Moments of a positive wave function for a sextic potential in two dimensions

(a) A particle in two dimensions has H = −∇² + V with V = r⁶/4 + r⁴/2 − r² (ħ²/2m = 1). E₀ is its lowest energy. Enclose E₀ by the method of Handy and Bessis, with no trial state.
(b) E₀ is its lowest energy with angular momentum ℓ = 1. The rest is as in (a).

Bounds are rounded outwards (lower ones down, upper ones up). Gaps and percentages come from the rounded numbers as printed.

(a) The ground state has no node, so work among radial states. Here ∇²ψ = ψ″ + ψ′/r, with weight r.

The lowest eigenfunction ψ is positive, so μₙ = (r²ⁿ e^(−r⁴/8 − r²/4), ψ) are moments of a positive measure; set μ₀ = 1. Moving H onto the test function gives Eμₙ = (H(r²ⁿ e^(−r⁴/8 − r²/4)), ψ), which fixes each next moment.

Eμ₀ = μ₀ + 3μ₁/4 gives μ₁ = (4E − 4)/3. Now μ₁ ≥ 0, that is E ≥ 1.

Eμ₁ = −4μ₀ + 3μ₁ + 11μ₂/4 gives μ₂ = (16E² − 64E + 96)/33. By Cauchy–Schwarz, μ₀μ₂ − μ₁² ≥ 0, that is −8E² + 10E + 7 ≥ 0. Its real zeros are near −0.500 and 1.7500. It is negative for E ≥ 1.76, so E₀ < 1.76.

Eμ₂ = −16μ₁ + 5μ₂ + 19μ₃/4 gives μ₃ = (64E³ − 576E² + 4480E − 4736)/627. By Cauchy–Schwarz, μ₁μ₃ − μ₂² ≥ 0, that is −8E⁴ + 42E³ + 337E² − 672E + 130 ≥ 0. Its real zeros are near −5.44, 0.218, 1.53496 and 8.94. It is negative on [1, 1.534], so E₀ > 1.534.

Eμ₃ = −36μ₂ + 7μ₃ + 27μ₄/4 gives μ₄ = (256E⁴ − 4096E³ + 77824E² − 319488E + 395264)/16929. By Cauchy–Schwarz, μ₂μ₄ − μ₃² ≥ 0, that is −8E⁶ + 106E⁵ + 1139E⁴ − 10624E³ − 9424E² + 20104E + 28164 ≥ 0. Its real zeros are near −10.7, 1.61601, 7.73 and 16.8. It is negative on [1.617, 1.76], so E₀ < 1.617.

So 1.534 ≤ E₀ ≤ 1.617, a gap of 4.2% of the zero-point energy (1.96). Numerically (uncertified) E₀ ≈ 1.5879. On the same scale the lower bounds 1.000 and 1.534 miss it by 30% and 2.8%, and the upper bounds 1.760 and 1.617 by 8.8% and 1.5%.

(b) Writing ψ = re^(iθ)f(r) makes f a radial function in 4 dimensions, with ∇²f = f″ + 3f′/r and weight r³.

The lowest eigenfunction f is positive, so μₙ = (r²ⁿ e^(−r⁴/8 − r²/4), f) are moments of a positive measure; set μ₀ = 1. Moving H onto the test function gives Eμₙ = (H(r²ⁿ e^(−r⁴/8 − r²/4)), f), which fixes each next moment.

Eμ₀ = 2μ₀ + 7μ₁/4 gives μ₁ = (4E − 8)/7. Now μ₁ ≥ 0, that is E ≥ 2.

Eμ₁ = −8μ₀ + 4μ₁ + 15μ₂/4 gives μ₂ = (16E² − 96E + 352)/105. By Cauchy–Schwarz, μ₀μ₂ − μ₁² ≥ 0, that is −4E² + 9E + 47 ≥ 0. Its real zeros are near −2.48 and 4.7327. It is negative for E ≥ 4.74, so E₀ < 4.74.

Eμ₂ = −24μ₁ + 6μ₂ + 23μ₃/4 gives μ₃ = (64E³ − 768E² + 9472E − 19968)/2415. By Cauchy–Schwarz, μ₁μ₃ − μ₂² ≥ 0, that is −4E⁴ + 33E³ + 370E² − 1524E − 886 ≥ 0. Its real zeros are near −8.23, −0.519, 3.9869 and 13.0. It is negative on [2, 3.98], so E₀ > 3.98.

Eμ₃ = −48μ₂ + 8μ₃ + 31μ₄/4 gives μ₄ = (256E⁴ − 5120E³ + 133120E² − 806912E + 2193408)/74865. By Cauchy–Schwarz, μ₂μ₄ − μ₃² ≥ 0, that is −4E⁶ + 73E⁵ + 793E⁴ − 12460E³ − 7996E² + 42808E + 658872 ≥ 0. Its real zeros are near −13.3, 4.4508, 11.1 and 20.3. It is negative on [4.46, 4.74], so E₀ < 4.46.

So 3.98 ≤ E₀ ≤ 4.46, a gap of 10% of the height above the bottom of the well (4.62). Numerically (uncertified) E₀ ≈ 4.246. On the same scale the lower bounds 2.00 and 3.98 miss it by 49% and 5.8%, and the upper bounds 4.74 and 4.46 by 11% and 4.6%.